A one-dimensional mixture of two Bose gases and one Fermi gas with contact repulsion

Spinless particles fill an infinite line, with ħ = 1, total density 1 and pair potentials λc δ(x − x′). We bound the ground-state energy per particle, E, at λ = 0.02, 0.1, 0.5 and 5.

Species | Density | Mass | c with A | c with B | c with C
A (boson) | 0.4 | 1 | 2 | 1 | 1
B (boson) | 0.4 | 1.25 | 1 | 5 | 6
C (fermion) | 0.2 | 0.5 | 1 | 6 | –

Bounds on E and e(γ) are rounded outwards (lower ones down, upper ones up). Gaps come from the printed numbers.

A Lieb–Liniger gas of density n, inverse mass μ and coupling g has the energy density μn³e(γ)/2, with γ = g/(μn). Here e rises from γ at weak coupling to π²/3, and is enclosed from its integral equation, at the unrounded γ. The lowest state of any symmetry is bosonic, so this is a lower bound for any set of species that share μ and g. Split H into such pieces, where the μ's of those that hold a species add to at most its 1/mass, and the g's of those that hold a pair to at most its λc. The pieces' energies add to a lower bound. Like fermions never meet, so their coupling counts as ∞.

λ | Piece | n | μ | g | γ | e(γ) ≥ | Energy
0.02 | ABC | 1 | 0.072 | 0.02 | 0.278 | 0.2206 | 0.00794
0.02 | BC | 0.6 | 0.16 | 0.08 | 0.833 | 0.5547 | 0.00959
0.02 | A | 0.4 | 0.928 | 0.02 | 0.0539 | 0.04875 | 0.00145
0.02 | C | 0.2 | 1.768 | ∞ | ∞ | 3.289 | 0.02326
So E ≥ 0.0422. Unused coupling: BC 0.02.
0.1 | ABC | 1 | 0.26 | 0.1 | 0.385 | 0.2928 | 0.03806
0.1 | BC | 0.6 | 0.54 | 0.4 | 1.23 | 0.7489 | 0.04368
0.1 | A | 0.4 | 0.74 | 0.1 | 0.338 | 0.2618 | 0.00620
0.1 | C | 0.2 | 1.2 | ∞ | ∞ | 3.289 | 0.01579
So E ≥ 0.1037. Unused coupling: BC 0.1.
0.5 | ABC | 1 | 0.3 | 0.5 | 1.67 | 0.9283 | 0.1392
0.5 | BC | 0.6 | 0.497 | 2 | 6.71 | 2.008 | 0.1078
0.5 | A | 0.4 | 0.7 | 0.5 | 1.79 | 0.9733 | 0.0218
0.5 | C | 0.2 | 1.203 | ∞ | ∞ | 3.289 | 0.0158
So E ≥ 0.284. Unused coupling: BC 0.5.
5 | ABC | 1 | 0.8 | 5 | 6.25 | 1.951 | 0.780
5 | A | 0.4 | 0.2 | 5 | 62.5 | 3.089 | 0.020
5 | C | 0.2 | 1.2 | ∞ | ∞ | 3.289 | 0.016
So E ≥ 0.81. Unused coupling: BB 20, BC 25.

From above, a group of species shares one Lieb–Liniger wavefunction, with μ averaged over its particles and g over its pairs. Groups that overlap are independent, and add the mean field λc n n′ for each two of their species. Separate domains divide the line; n is then the density inside one, and its energy is weighted by its share.

λ | Group | Domain (share) | n | μ | g | γ | e(γ) ≤ | Energy
0.02 | A | 1 (1) | 0.4 | 1 | 0.04 | 0.100 | 0.08724 | 0.00279
0.02 | B | 1 (1) | 0.4 | 0.8 | 0.1 | 0.313 | 0.2447 | 0.00626
0.02 | C | 1 (1) | 0.2 | 2 | ∞ | ∞ | 3.290 | 0.02632
Mean field adds 0.01440, so E ≤ 0.0498.
0.1 | A | 1 (1) | 0.4 | 1 | 0.2 | 0.500 | 0.3660 | 0.01171
0.1 | B | 1 (1) | 0.4 | 0.8 | 0.5 | 1.56 | 0.8876 | 0.02272
0.1 | C | 1 (1) | 0.2 | 2 | ∞ | ∞ | 3.290 | 0.02632
Mean field adds 0.07200, so E ≤ 0.1328.
0.5 | A | 1 (0.56) | 5/7 | 1 | 1 | 1.40 | 0.8209 | 0.0838
0.5 | C | 1 (0.56) | 5/14 | 2 | ∞ | ∞ | 3.290 | 0.0839
0.5 | B | 2 (0.44) | 10/11 | 0.8 | 2.5 | 3.44 | 1.461 | 0.1932
Mean field adds 0.0714, so E ≤ 0.433.
5 | AB | 1 (0.72) | 10/9 | 0.9 | 11.25 | 11.3 | 2.393 | 1.064
5 | C | 2 (0.28) | 5/7 | 2 | ∞ | ∞ | 3.290 | 0.336
So E ≤ 1.40.

Method | λ = 0.02 | λ = 0.1 | λ = 0.5 | λ = 5
E ≥, pieces of one species (0.03 s per λ) | 0.0353 | 0.0607 | 0.119 | 0.19
E ≥, pieces of up to two species (0.05 s) | 0.0415 | 0.0959 | 0.257 | 0.57
E ≥, pieces of up to three species (0.07 s) | 0.0422 | 0.1037 | 0.284 | 0.81
E ≤, all independent | 0.0498 | 0.1328 | 0.480 | 3.80
E ≤, one group | 1.8424 | 1.8424 | 1.843 | 1.85
E ≤, all apart | 0.1180 | 0.2736 | 0.655 | 1.46
E ≤, best grouping | 0.0498 | 0.1328 | 0.433 | 1.40
best gap/upper bound | 15% | 22% | 34% | 42%